Seven quantum particles joined as a network of 18 bonds: bounds from springs

Seven distinguishable particles of mass 1, except that number 7 has mass 4, move in the three-dimensional continuum at zero total momentum. They are bonded along 12, 13, 14, 15, 16, 17, 23, 24, 25, 26, 27, 34, 35, 36, 37, 45, 46, 47, and H = Σpᵢ²/2mᵢ + Σ_bonds v(r), with ħ = 1. Bound the ground-state energy E for v = √r and v = r⁶.

Bounds are rounded outwards (lower ones down, upper ones up), and the constants in their formulas in the safe direction. Percentages come from the printed numbers.

If the kinetic energy is at least Σap², with each p conjugate to its bond, then E is at least the sum of the lowest levels e(a) of ap² + v. The naive split divides each particle's 1/2m equally among its bonds. Any springs kr²/2 on the bonds give a split that wastes nothing: if their ground state has ⟨r²⟩ = (3/2)D on a bond, then a = kD²/2 and p = Σₗ⟨rₗ·r⟩pₗ/⟨r²⟩ (optimized Hall–Post). In the tables D, a and e are rounded down in turn, and sums count each bond of a row. For k = 1 the normal modes' z = ω² solve (z − 4)(z − 7)³(z² − 8z + 10) = 0, and are 1.55, 4, 6.45, 7, 7, 7, so Σω = ΣD ≈ 13.72.
bonds | naive a | D | a
12, 13, 14, 23, 24, 34 | 1/12 + 1/12 = 1/6 | 0.75592 | 0.28570
15, 16, 25, 26, 35, 36, 45, 46 | 1/12 + 1/8 = 5/24 | 0.83607 | 0.34950
17, 27, 37, 47 | 1/12 + 1/32 = 11/96 | 0.62446 | 0.19497

For v = √r, scaling gives e(a) ≥ 1.83339 a^(1/5). The best springs obey k ∝ 1/D^(3/4), solved by iteration (0.07 s) and rounded.
bond | naive e | e at k = 1 | tuned k | D | a | e
12 (×6) | 1.281 | 1.42704 | 0.84 | 0.82478 | 0.28571 | 1.42705
15 (×8) | 1.339 | 1.48574 | 0.76 | 0.94240 | 0.33748 | 1.47538
17 (×4) | 1.188 | 1.32205 | 1 | 0.65153 | 0.21224 | 1.34468
Summing over bonds gives E ≥ 23.150 (naive), 25.73636 (k = 1) and 25.74406 (tuned k). Parabolas α + 0.338 kr²/2 that touch v lie above it, so envelope theory gives Σα + (3/2)Σω ≤ 16.344 + 18.740 × √0.338, and E ≤ 27.240. A Gaussian with variances sD has ⟨H⟩ ≤ 4.6849/s + 21.205 s^(1/4), so E ≤ 25.860 at s = 0.906. Write it as exp(−ρ²/4s). Any function of this hyperradius ρ sees at most −1.0411∇² + 10.404 √ρ in 18 dimensions, the operator that reproduces those terms, so E ≤ 25.836.
Thus 25.74406 ≤ E ≤ 25.836. Relative to the best upper bound, the three splits fall short by 10%, 0.39% and 0.36%, and the envelope misses by 5.4%. Tuning the springs closes 8% of the gap left at k = 1.

For v = r⁶, scaling gives e(a) ≥ 4.33859 a^(3/4). The best springs obey k ∝ D², solved by iteration (0.07 s) and rounded.
bond | naive e | e at k = 1 | tuned k | D | a | e
12 (×6) | 1.131 | 1.6954 | 0.88 | 0.80257 | 0.28341 | 1.6852
15 (×8) | 1.337 | 1.9721 | 1 | 0.85435 | 0.36495 | 2.0371
17 (×4) | 0.854 | 1.2729 | 0.69 | 0.70940 | 0.17362 | 1.1669
Summing over bonds gives E ≥ 20.898 (naive), 31.0408 (k = 1) and 31.0756 (tuned k). Parabolas α + 3.14 kr²/2 that touch v lie below it, so envelope theory gives Σα + (3/2)Σω ≥ −11.544 + 19.545 × √3.14, and E ≥ 23.089. A Gaussian with variances sD has ⟨H⟩ ≤ 4.8864/s + 999.46 s³, so E ≤ 32.427 at s = 0.201. Functions of its hyperradius see at most −1.0859∇² + 0.12620 ρ⁶ in 18 dimensions, so E ≤ 32.036.
Thus 31.0756 ≤ E ≤ 32.036. Relative to the best upper bound, the three splits fall short by 35%, 3.1% and 3.0%, and the envelope misses by 28%. Tuning the springs closes 3% of the gap left at k = 1.